Stability against breakup of a biexciton with hole masses 1.5 and 1 and electron masses 5 and 1

Four point charges move in continuous three-dimensional space, with H = Σ pᵢ²/2mᵢ + Σᵢ<ⱼ qᵢqⱼ/rᵢⱼ and ħ = 1. Particles 1 to 4 have charges −1, +1, +1, −1 and masses 5, 1.5, 1, 1. E is the bottom of the spectrum, at zero total momentum. Labels such as 12 name groups of particles. Is there a bound state, and by how much?

All bounds are rounded outwards (lower ones down, upper ones up), with T and the required −V rounded up. Percentages come from the printed numbers and, except the first trial function's, are rounded down.

By the HVZ theorem the continuum starts at the lowest breakup into two fragments. A trial energy proves binding only against lower bounds on those. A fragment with no attraction counts as 0, and a pair with attraction −g/r and ν = 1/mᵢ + 1/mⱼ has −g²/(2ν). Triples are bounded below by a verified local energy (Barta) or by their pairs. Upper bounds come from Gaussians or from their own breakups. Rounded outwards:
12: g = 1, ν = 13/15, energy [−0.57693, −0.57692]
13: g = 1, ν = 1.2, energy [−0.41667, −0.41666]
24: g = 1, ν = 5/3, energy −0.3
34: g = 1, ν = 2, energy −0.25
123: [−0.57788, −0.57692], not shown to be below its pair 12
124: [−0.57775, −0.57692], not shown to be below its pair 12
134: [−0.41761, −0.41666], not shown to be below its pair 13
234: [−0.30165, −0.30022], at least 0.073% below its pair 24

The breakups are:
fragments | their charges | energy
12 + 34 | 0, 0 | [−0.82693, −0.82692]
13 + 24 | 0, 0 | [−0.71667, −0.71666]
124 + 3 | −1, +1 | [−0.57775, −0.57692]
123 + 4 | +1, −1 | [−0.57788, −0.57692]
134 + 2 | −1, +1 | [−0.41761, −0.41666]
234 + 1 | +1, −1 | [−0.30165, −0.30022]
14 + 23 | −2, +2 | 0
The lowest is 12 + 34.

A first trial function is exp(−Σ aᵢⱼrᵢⱼ²), with a₁₂ = 0.38, a₁₃ = 0.0013, a₂₄ = 6.9×10⁻⁴, a₃₄ = 0.070 and the rest zero. Its kinetic energy is (3/2)Σaν ≈ (3/2)(0.38 × 13/15 + 0.0013 × 1.2 + 6.9×10⁻⁴ × 5/3 + 0.070 × 2) ≈ 0.708. Each ⟨1/r⟩ is √(8/(πΩ)), where Ω is the pair's resistance in a network of conductances aᵢⱼ: Ω₁₂ = 2.628, Ω₁₃ = 504.5, Ω₁₄ = 508.9, Ω₂₃ = 505.3, Ω₂₄ = 509.7, Ω₃₄ = 14.19. The potential energy is −0.9844 − 0.07105 + 0.07074 + 0.07099 − 0.07068 − 0.4236 ≈ −1.408. The total, about −0.700, is 15% short of −0.82693.

Sums of such Gaussians, with every aᵢⱼ locally optimized as a random search adds terms, under a growing cap on their widths, give in ball arithmetic the upper bounds U. Margins are relative, and rounded down.
Gaussians | U | margin below −0.82693 | seconds
1 | −0.698 | −15.6% | 0.07
3 | −0.798 | −3.50% | 0.2
8 | −0.823 | −0.476% | 0.6
20 | −0.82611 | −0.0992% | 1.5
60 | −0.82698 | 0.00604% | 3.1
200 | −0.82754 | 0.0737% | 11
With one Gaussian, this search didn't improve on the function above.

U first passes −0.82693 with 60 Gaussians. The system is bound, by at least 6.10×10⁻⁴. A separate splitting of H into triples gives E ≥ −0.9141, so the binding energy is at most 0.0872.

In the last trial state (⟨1/r⟩ is rounded so as to raise the energy, and ⟨r⟩ is uncertified):
pairs | qᵢqⱼ | ⟨1/r⟩ | ⟨r⟩ | ⟨r⟩ of the pair alone
12 | −1 | 1.1198 | 1.36 | 1.30
13 | −1 | 0.19307 | 12.4 | 1.80
14 | +1 | 0.15949 | 12.6 | –
23 | +1 | 0.16267 | 12.6 | –
24 | −1 | 0.17230 | 12.6 | 2.50
34 | −1 | 0.49198 | 3.04 | 3.00
Its potential energy is thus V ≤ −1.6549, and its kinetic energy is found to be T ≤ 0.65821/m₁ + 0.64007/m₂ + 0.13909/m₃ + 0.13011/m₄. For other masses the same state, best dilated, gives E ≤ −V²/(4T). That proves binding if it's below each breakup whose fragments don't have opposite charges, since a 1/r tail binds any that do. For example:
change | T | E ≤ | those breakups ≥ | verdict
m₁ × 0.8 | 0.86047 | −0.7956 | −0.7955 (12 + 34) | bound
m₁ × 1.25 | 0.80123 | −0.8545 | −0.8549 (12 + 34) | undecided
m₂ × 0.8 | 0.93424 | −0.7328 | −0.7339 (12 + 34) | undecided
m₂ × 1.25 | 0.74222 | −0.9224 | −0.9319 (12 + 34) | undecided
m₃ × 0.8 | 0.86233 | −0.7939 | −0.7992 (12 + 34) | undecided
m₃ × 1.25 | 0.79974 | −0.8561 | −0.8548 (12 + 34) | bound
m₄ × 0.8 | 0.86009 | −0.7960 | −0.7992 (12 + 34) | undecided
m₄ × 1.25 | 0.80154 | −0.8541 | −0.8548 (12 + 34) | undecided
At the original masses it's enough that −V ≥ 1.6545 > √(4 × 0.82756 × 0.82693). The repulsions add up to at most 0.3222 and can only raise thresholds, so they could all be 0.12% stronger.

Suppose that only one level of the trial state's symmetry lay below ρ = −0.82693, which isn't proved. With the state's variance of 0.0246 and ρ − U ≥ 6.17×10⁻⁴, Temple's inequality would give E ≥ −0.827547 − 0.0246/6.17×10⁻⁴ ≥ −40.7, no better than −0.9141. A further calculation, which weights the residual by the inverse kinetic energy (Lehmann and Goerisch), would give −0.9093. Without the hypothesis, this shows only that some level lies between that value and ρ.